Lower bounds from smaller clusters, for charges (−1, −1, −1, −1, +3) of masses (3, 3, 2, 2, 1) in a plane

Five point charges move in a continuous plane, with H = Σ pᵢ²/2mᵢ + Σᵢ<ⱼ qᵢqⱼ/rᵢⱼ and ħ = 1. Particles 1 to 5 have charges −1, −1, −1, −1, +3 and masses 3, 3, 2, 2, 1. E is the bottom of the spectrum, at zero total momentum, with identical particles symmetric in space. Labels such as 15 name groups of particles. Bound E by splitting H.

Bounds are rounded outwards (lower ones down, upper ones up). Gaps, and percentages of them, come from the printed numbers.

If H is split into pieces, E is at least the sum of their ground energies. An attraction −g/r with kinetic energy νk²/2, where the momentum k is conjugate to the separation, has the ground energy −2g²/ν. An isolated pair has ν = 1/mᵢ + 1/mⱼ:
attracting pairs | g | ν | energy alone
15, 25 | 3 | 4/3 | −13.5
35, 45 | 3 | 1.5 | −12

Drop the repulsions (12, 13, 14, 23, 24, 34) and divide each particle's kinetic energy equally among its attractions. Rounded down, the pairs get ν₁₅ = ν₂₅ = 7/12; ν₃₅ = ν₄₅ = 0.75, so E ≥ −2[2 × 9/(7/12) + 2 × 9/0.75] ≥ −109.715. Better, particle 5 gives 0.33 to 15, 0.33 to 25, 0.17 to 35 and 0.17 to 45. Then ν₁₅ = ν₂₅ = 0.6633; ν₃₅ = ν₄₅ = 0.67, and E ≥ −2[2 × 9/0.6633 + 2 × 9/0.67] ≥ −108.006.

At zero total momentum p₁ can be eliminated, and any combination Σcₙpₙ with cⱼ − cᵢ = 1 (and c₁ = 0) is conjugate to the separation of i and j. A semidefinite program picks
k₁₅ = 0.591p₂ + 0.593p₃ + 0.593p₄ + p₅, ν₁₅ = 0.953
k₂₅ = −0.591p₂ + 0.002p₃ + 0.002p₄ + 0.409p₅, ν₂₅ = 0.953
k₃₅ = −0.68p₃ + 0.002p₄ + 0.32p₅, ν₃₅ = 1.074
k₄₅ = 0.002p₃ − 0.68p₄ + 0.32p₅, ν₄₅ = 1.074
To three decimals, Σνk² is 0.666p₂² + 0.832p₃² + 0.832p₄² + 1.332p₅² + 0.666p₂·p₃ + 0.666p₂·p₄ + 0.666p₂·p₅ + 0.664p₃·p₄ + 0.666p₃·p₅ + 0.666p₄·p₅, and twice the kinetic energy is 0.667p₂² + 0.833p₃² + 0.833p₄² + 1.333p₅² + 0.667p₂·p₃ + 0.667p₂·p₄ + 0.667p₂·p₅ + 0.667p₃·p₄ + 0.667p₃·p₅ + 0.667p₄·p₅. Unrounded, the latter minus the former is positive semidefinite. So E ≥ −2[2 × 9/0.953 + 2 × 9/1.074] ≥ −71.295.

A triple can also keep part of a repulsion. Each takes a positive part of the kinetic form, which fixes its three ν (rounded here, with their shares of the isolated values; the rest of each is spent in triples that lack that pair). Its energy is at least inf (hφ)/φ for its Hamiltonian h and any φ > 0 (Barta). Here log φ is a polynomial of 255 terms in compactified distances, and Bernstein expansions verify the infimum. With optimized shares:
125: potential −1.14/r₁₅ − 1.14/r₂₅ + 1/r₁₂, with ν₁₅ = 0.4541 (34%), ν₂₅ = 0.4541 (34%), ν₁₂ = 0.1327 (20%). Its pair 15 alone would have −5.724, and the triple is above −7.3460.
135 (and likewise 145, 235, 245): potential −0.93/r₁₅ − 1.065/r₃₅ + 1/r₁₃, with ν₁₅ = 0.3601 (27%), ν₃₅ = 0.4642 (31%), ν₁₃ = 0.1441 (17%). Its pair 35 alone would have −4.887, and the triple is above −5.7573.
345: potential −0.87/r₃₅ − 0.87/r₄₅ + 1/r₃₄, with ν₃₅ = 0.3686 (25%), ν₄₅ = 0.3686 (25%), ν₃₄ = 0.1512 (15%). Its pair 35 alone would have −4.107, and the triple is above −4.4579.
So E ≥ −7.3460 − 4 × 5.7573 − 4.4579 ≥ −34.834.

From above, 300 correlated Gaussians give E ≤ −29.943, in ball arithmetic. Relative to that energy:
pieces | E ≥ | gap | seconds
pairs, equal shares | −109.715 | 266% | –
pairs, tuned shares | −108.006 | 261% | –
pairs, mixed momenta | −71.295 | 138% | 0.03
triples | −34.834 | 16% | 140
Thus −34.834 ≤ E ≤ −29.943, from the row for triples. Triples close 88% of the gap that pairs leave.

The rest is uncertified. The triples' own trial energies add up to −34.416, so up to about 8.5% of their gap comes from bounding them, and the rest from the splitting. With the repulsions dropped, the best triples would give about −69.1. In the Gaussian state the repulsion is 4.85 (12), 15.5 (13, 14, 23, 24) and 3.17 (34), or 57% of the pairs' gap of 41.352. Each triple's mean in that state exceeds its bound. The last column is the loss, relative to |E|, of the best splitting without that triple and its copies.
triple | mean | excess, over all copies | loss without it
125 | −6.5210 | 0.8250 | 17%
135 (×4) | −4.9321 | 3.3008 | 66%
345 | −3.6941 | 0.7638 | 11%

The relaxations' optimal ⟨1/r⟩, beside the Gaussian state's:
pairs | coupling | pairs' optimum | triples' optimum | Gaussians
12 | +1 | dropped | 3.9 | 4.85
13, 14, 23, 24 | +1 | dropped | 3.2 | 3.88
15, 25 | −3 | 12.6 | 8.1 | 7.96
34 | +1 | dropped | 2.6 | 3.17
35, 45 | −3 | 11.2 | 6.6 | 5.94